Local energies of the spin-3/2 Ising two-leg ladder with single-ion anisotropy and a field along x

Each cell n ∈ ℤ has spins aₙ and bₙ of length 3/2 (ħ = 1), and

H = Σₙ [−aᶻₙaᶻₙ₊₁ − bᶻₙbᶻₙ₊₁ + aᶻₙbᶻₙ + (aᶻₙ)² + (bᶻₙ)² − 1.5 (aˣₙ + bˣₙ)].

Bound the ground-state energy per cell, e, by Barta's inequality with Jastrow functions.

Bounds are rounded outwards (lower ones down, upper ones and ⟨H⟩ up). Gaps come from the printed bounds.

No off-diagonal element in the z basis is positive. The ground state is then nonnegative, so for any ψ > 0, e is an average of the local energy Hψ/ψ per cell over configurations, and at least its minimum. For spins of length s and z component m, put ψ = φ Π √binomial(2s, s + m). A step from m to m ± 1 then contributes s ∓ m in place of a square root. A pattern lists the sites in the order a₁, b₁, a₂, … and repeats. Single and double arrows are m = ±½ and ±3/2.

For φ = 1 the local energy is −2.25 on ⇑⇑, −3.75 on ⇑↑, −5.25 on ⇑↓, −6.75 on ⇑⇓ and −4.75 on ↑↓, and a search of all patterns finds nothing lower than −6.75.

For φ = Πₙ u^((aᶻₙ)² + (bᶻₙ)²), lowering aᶻₙ multiplies φ by u^(−2aᶻₙ + 1); lowering bᶻₙ, by u^(−2bᶻₙ + 1) (with the values before the move).

pattern | local energy | at u = 6/5
⇑⇑ | 2.25 − 4.5u⁻² | −0.8750
⇑↑ | −0.75 − 2.25u⁻² − 0.75u² | −3.3925
⇑↓ | −2.25 − 2.25u⁻² − 0.75u² | −4.8925
⇑⇓ | −2.25 − 4.5u⁻² | −5.3750
↑↑ | −2.75 − 1.5u² | −4.9100
↑↓ | −3.25 − 1.5u² | −5.4100

Each piece of the local energy depends on at most three consecutive spins, so a configuration is a path through overlapping words, and the lowest is a cycle. The table shows a few, including the lowest from a search of them all, the pattern ↑↓, so e ≥ −5.41.

For φ = Πₙ u^((aᶻₙ)² + (bᶻₙ)²) v^(2 (aᶻₙbᶻₙ + bᶻₙaᶻₙ₊₁)), lowering aᶻₙ multiplies φ by u^(−2aᶻₙ + 1) v^(−2bᶻₙ₋₁ − 2bᶻₙ); lowering bᶻₙ, by u^(−2bᶻₙ + 1) v^(−2aᶻₙ − 2aᶻₙ₊₁).

pattern | local energy | at u = 20/19, v = 11/12
⇑⇑ | 2.25 − 4.5u⁻²v⁻⁶ | −4.5953
⇑↑ | 0.75 − 2.25u⁻²v⁻² − 1.5v⁻⁶ − 0.75u²v⁶ | −4.6879
⇑↓ | −0.75 − 2.25u⁻²v² − 1.5v⁶ − 0.75u²v⁻⁶ | −4.7469
⇑⇓ | −2.25 − 4.5u⁻²v⁶ | −4.6595
↑↑ | 0.25 − 3v⁻² − 1.5u²v² | −4.7168
↑↓ | −0.25 − 3v² − 1.5u²v⁻² | −4.74881

With words of three spins, the search finds no cycle below the pattern ↑↓, so e ≥ −4.7489.

For φ = Πₙ u^((aᶻₙ)² + (bᶻₙ)²) v^(2 aᶻₙbᶻₙ) w^(2 (aᶻₙaᶻₙ₊₁ + bᶻₙbᶻₙ₊₁)) t^(2 bᶻₙaᶻₙ₊₁), lowering aᶻₙ multiplies φ by u^(−2aᶻₙ + 1) v^(−2bᶻₙ) w^(−2aᶻₙ₋₁ − 2aᶻₙ₊₁) t^(−2bᶻₙ₋₁); lowering bᶻₙ, by u^(−2bᶻₙ + 1) v^(−2aᶻₙ) w^(−2bᶻₙ₋₁ − 2bᶻₙ₊₁) t^(−2aᶻₙ₊₁).

pattern | local energy | at u = 7/8, v = 9/10, w = 10/9, t = 10/11
⇑⇑ | 2.25 − 4.5u⁻²v⁻³w⁻⁶t⁻³ | −3.4530
⇑↑ | 0.75 − 2.25u⁻²v⁻¹w⁻⁶t⁻¹ − 1.5v⁻³w⁻²t⁻³ − 0.75u²v³w²t³ | −3.7655
⇑↓ | −0.75 − 2.25u⁻²vw⁻⁶t − 1.5v³w⁻²t³ − 0.75u²v⁻³w²t⁻³ | −3.98761
⇑⇓ | −2.25 − 4.5u⁻²v³w⁻⁶t³ | −3.9608
↑↓ | −0.25 − 3vw⁻²t − 1.5u²v⁻¹w²t⁻¹ | −3.9711
⇑⇓⇓⇑ | 6.75 − 4.5u⁻²v³w⁶t⁻³ | −3.9812

With words of five spins, the search finds no cycle below the pattern ⇑↓, so e ≥ −3.9877.

A matrix-product state of bond dimension 32 gives e ≤ −3.695. Each row below optimizes one factor for every product of z components of its type and of even degree. Distances count places in the order above. The factors printed above were simplified, so a row of the same type can do better. A gap is the distance to −3.695 as a fraction of that bound's depth below the infinite-temperature energy of 2.5.

products | factors | e ≥ | gap | some lowest patterns | ⟨H⟩ in ψ | time
one site | 2 | −5.396 | 27% | ⇑⇓, ↑↓, ↓↑ | −2.212 | 0.01 s
pairs, distance ≤ 1 | 4 | −4.747 | 17% | ⇑↑, ⇑↓, ↑↓ | −2.926 | 0.01 s
pairs, distance ≤ 2 | 6 | −3.964 | 4.3% | ⇑↓, ⇑⇓, ↑↓ | −3.527 | 0.03 s
pairs, distance ≤ 3 | 8 | −3.940 | 4.0% | ⇑↓, ⇑⇓, ↑↓ | not computed | 0.4 s
degree ≤ 4, distance ≤ 1 | 10 | −4.721 | 17% | ⇑↑, ⇑↓, ⇑⇓ | −2.948 | 0.04 s
degree ≤ 4, distance ≤ 2 | 24 | −3.864 | 2.7% | ⇑↓, ⇑⇓, ↑↓ | −3.545 | 1 s

So local energies and that state give −3.864 ≤ e ≤ −3.695. The lower bound comes from the optimized factors of the row “degree ≤ 4, distance ≤ 2”, by a separate certificate that is not printed. For comparison, locally translation-invariant density matrices on four spins give e ≥ −3.812 (0.6 s), a gap of 0.117, which is 1.4 times narrower than the 0.169 of local energies. Altogether, with those density matrices, −3.812 ≤ e ≤ −3.695.